BC¹⁰⁺ at a bond length of 0.5, 4pπ state: a lower bound for an excited state, by cutting at its nodes

An electron moves around two fixed nuclei on the z axis: A, of charge 6, at z = −0.25, and B, of charge 5, at z = 0.25. Its distances are a from A and b from B. In atomic units, without the constant Coulomb energy between A and B,
  H = −∇²/2 + V, with V = −6/a − 5/b.
Use the prolate spheroidal coordinates λ = 2(a + b) and μ = 2(a − b), and let p = λ² − μ², so that λ ≥ 1, −1 ≤ μ ≤ 1 and V = 4μ/p − 44λ/p. The eigenfunctions with angular momentum 1 about the axis can be taken to be (x + iy) times a function of λ times a function of μ. E is the energy of the one with two nodes in λ and no nodes in μ, named here by its united-atom limit. Numerically, E ≈ −3.37618 (computed). The task is to prove E ≥ −3.38 without a basis set.

With the factor x + iy taken out, 0.125p(H + 3.38) acts as the sum of
  L = −(λ² − 1)∂²/∂λ² − 4λ∂/∂λ + 0.4225λ² − 5.5λ and
  M = −(1 − μ²)∂²/∂μ² + 4μ∂/∂μ + 0.5μ − 0.4225μ².
Let F be L's eigenvalue with two nodes, and G be M's with no nodes. If −3.38 is replaced by a higher energy, F + G falls, because p > 0, and it vanishes at E. So the claim is that F + G ≥ 0. Numerically F ≈ 0.1117 and G ≈ −0.0984, so the two lower bounds can afford to lose 0.0133 between them.

To bound an eigenvalue with n nodes, cut the range at any n points. Vanishing there is n conditions, so by the min–max principle the eigenvalue is at least the lowest of the pieces' own lowest eigenvalues, for functions that vanish at the cuts. Nothing is lost if the cuts are at the true nodes. By Barta's inequality, a piece's lowest eigenvalue is at least the infimum of w = Lφ/φ, or Mφ/φ, for any smooth φ that is positive inside it. Take φ to be exp(−S) times a factor that vanishes at the cuts, with separate coefficients in S on each piece. Each round works on one variable, and first tries moving its cuts, if any are free to move. If there are none, or that wins back too little of the loss, it adds a term instead. The terms to try are drawn at random from a short list, with some constants sized from the computed mean of λ on its outermost piece. They are judged by the total over the pieces, since moving the cuts can share out a gain. Optimized values are only computed. The losses come from the printed numbers, as does the final percentage, which is rounded up.

A hydrogen-like 4p orbital with this energy has its radial nodes at r ≈ 0.5315 and 1.392. At that distance from the axis in the midplane, λ = √(1 + 16r²), so first cut at λ = 2.3 and 5.7. With only λ in S, some piece has no bound (computed), so include ln(λ) too.
On 1 ≤ λ ≤ 2.3, with φ = (2.3 − λ) exp(−αλ − β ln(λ)),
  w = −β(λ² − 1)/λ² + 4β + (4α − 5.5)λ + 0.4225λ² − 2β(λ² − 1)/(λ(2.3 − λ)) − 2α(λ² − 1)/(2.3 − λ) + 4λ/(2.3 − λ) − (β/λ + α)²(λ² − 1).
The best choice is α ≈ 1.05 and β ≈ −0.085, for which inf w ≈ 1.86.
On 2.3 ≤ λ ≤ 5.7, with φ = (5.7 − λ)(λ − 2.3) exp(−αλ − β ln(λ)),
  w = −β(λ² − 1)/λ² + 4β + (4α − 5.5)λ + 0.4225λ² + 2β(8 − 2λ)(λ² − 1)/(λ(5.7 − λ)(λ − 2.3)) − (2 + 32λ − 10λ²)/((5.7 − λ)(λ − 2.3)) + 2α(8 − 2λ)(λ² − 1)/((5.7 − λ)(λ − 2.3)) − (β/λ + α)²(λ² − 1).
The best choice is α ≈ 0.512 and β ≈ 0.614, for which inf w ≈ −1.43.
On λ ≥ 5.7, with φ = (λ − 5.7) exp(−αλ − β ln(λ)),
  w = −β(λ² − 1)/λ² + 4β + (4α − 5.5)λ + 0.4225λ² + 2β(λ² − 1)/(λ(λ − 5.7)) + 2α(λ² − 1)/(λ − 5.7) − 4λ/(λ − 5.7) − (β/λ + α)²(λ² − 1).
The best choice is α ≈ 0.650 and β ≈ −1.41, for which inf w ≈ −2.59.

μ needs no cut.
On −1 ≤ μ ≤ 1, with φ = exp(−αμ),
  w = −α²(1 − μ²) + (0.5 − 4α)μ − 0.4225μ².
The best choice is α ≈ 0.125, for which inf w ≈ −0.42.

Round 1. The bounds lose 2.7 on F and 0.32 on G, so work on F. The lowest piece is λ ≥ 5.7. A piece's level rises as it shrinks, so adjust the cuts numerically, towards equal bounds. Rounded, the new cuts are at λ = 2.712 and 6.277, and inf w on the pieces is −0.055, −0.054 and −0.054.

Round 2. The bounds lose 0.17 on F and 0.32 on G, so work on G. The best S is about 0.125μ, for which w is −0.35, −0.12, −0.02, −0.08 and −0.28 at μ = −0.9, −0.5, 0, 0.4 and 0.8. Try another term in S:
  term | inf w
  ln(1 + μ²) | −0.152
  ln(2 + μ) | −0.148
  μ³ | −0.422
  μ⁴ | −0.191
  1/(2 + μ) | −0.177
Keep ln(2 + μ), so that S = αμ + β ln(2 + μ).

Round 3. The bounds lose 0.17 on F and 0.050 on G, so work on F. An attempt to move the cuts gains little. The piece whose bound is furthest below its own computed level is λ ≥ 6.277, where the best S is about 0.65λ − 1.61 ln(λ), for which w is 19.70, 0.54, 0.19, 3.16 and 10.03 at λ = 6.5, 8, 10.9, 18.1 and 32.4. Try another term in S:
  term | inf w on each piece
  ln(1 + λ) | −0.006, −0.048, 0.503
  λ³ | −0.0002, −0.051, −0.054
  1/λ | −0.009, −0.048, 0.509
  λ² | 0.0010, −0.050, −0.054
  1/(1 + λ) | −0.020, −0.049, 0.497
On the unbounded piece, λ² or λ³ would send w to −∞, so neither is ever used there, and the last entry in such a row is just the old bound.
Keep 1/λ, which has the highest total, so that S = αλ + β ln(λ) + γ/λ.

Round 4. The bounds lose 0.16 on F and 0.050 on G, so work on F. The lowest piece is 2.712 ≤ λ ≤ 6.277. A piece's level rises as it shrinks, so adjust the cuts numerically, towards equal bounds. Rounded, the new cuts are at λ = 2.684 and 6.198, and inf w on the pieces is 0.0986, 0.1006 and 0.1010.

Round 5. The bounds lose 0.013 on F and 0.050 on G, so work on G. The best S is about −0.077μ + 0.4 ln(2 + μ), for which w is 0.161, −0.137, −0.115, −0.076 and −0.101 at μ = −0.9, −0.5, 0, 0.4 and 0.8. Try another term in S:
  term | inf w
  1/(2 − μ) | −0.1098
  ln(1 + μ²) | −0.1281
  ln(2 − μ) | −0.1061
  μ³ | −0.1067
Keep ln(2 − μ), so that S = αμ + β ln(2 + μ) + γ ln(2 − μ).

Round 6. The bounds lose 0.013 on F and 0.0077 on G, so work on F. An attempt to move the cuts gains little. The piece whose bound is furthest below its own computed level is λ ≥ 6.198, where the best S is about 0.627965λ − 0.664 ln(λ) + 7/λ, for which w is 1.999, 0.101, 0.107, 0.672 and 8.867 at λ = 6.4, 7.9, 10.8, 18.1 and 32.4. Try another term in S:
  term | inf w on each piece
  ln(1 + λ) | 0.1070, 0.1006, 0.1156
  1/(1 + λ) | 0.1092, 0.1006, 0.1148
  1/(10 + λ) | 0.1085, 0.1006, 0.1074
  ln(10 + λ) | 0.1089, 0.1006, 0.1089
Keep 1/(1 + λ), which has the highest total, so that S = αλ + β ln(λ) + γ/λ + δ/(1 + λ).

Round 7. The bounds lose 0.011 on F and 0.0077 on G, so work on F. The lowest piece is 2.684 ≤ λ ≤ 6.198. A piece's level rises as it shrinks, so adjust the cuts numerically, towards equal bounds. Rounded, the new cuts are at λ = 2.6841 and 6.1968, and inf w on the pieces is 0.1088, 0.1084 and 0.1086.

The bounds are now about 0.1084 and −0.1061, whose sum is safely positive. So it is enough to prove F ≥ 0.107 and G ≥ −0.107. On each piece, try subsets of the terms, and keep the fewest that leave room for rounding. Round their coefficients one at a time, optimizing the rest again. With these rounded coefficients, each piece's inequality is one for a polynomial on an interval, and is proved by Bernstein subdivision:
  1 ≤ λ ≤ 2.6841: φ = (2.6841 − λ) exp(−S) with S = 1.473λ − 3.67 ln(λ) − 0.65/λ − 9/(1 + λ) gives w ≥ 0.107
  2.6841 ≤ λ ≤ 6.1968: φ = (6.1968 − λ)(λ − 2.6841) exp(−S) with S = 0.6491λ − 0.221 ln(λ) − 0.1/λ gives w ≥ 0.107
  λ ≥ 6.1968: φ = (λ − 6.1968) exp(−S) with S = 0.6493λ − 1.33 ln(λ) + 15.7/λ − 16/(1 + λ) gives w ≥ 0.107
  −1 ≤ μ ≤ 1: φ = exp(−S) with S = 0.1626μ + 0.13 ln(2 + μ) + 0.2 ln(2 − μ) gives w ≥ −0.107
Hence F + G ≥ 0, and E ≥ −3.38, which is within 0.12% of the computed E.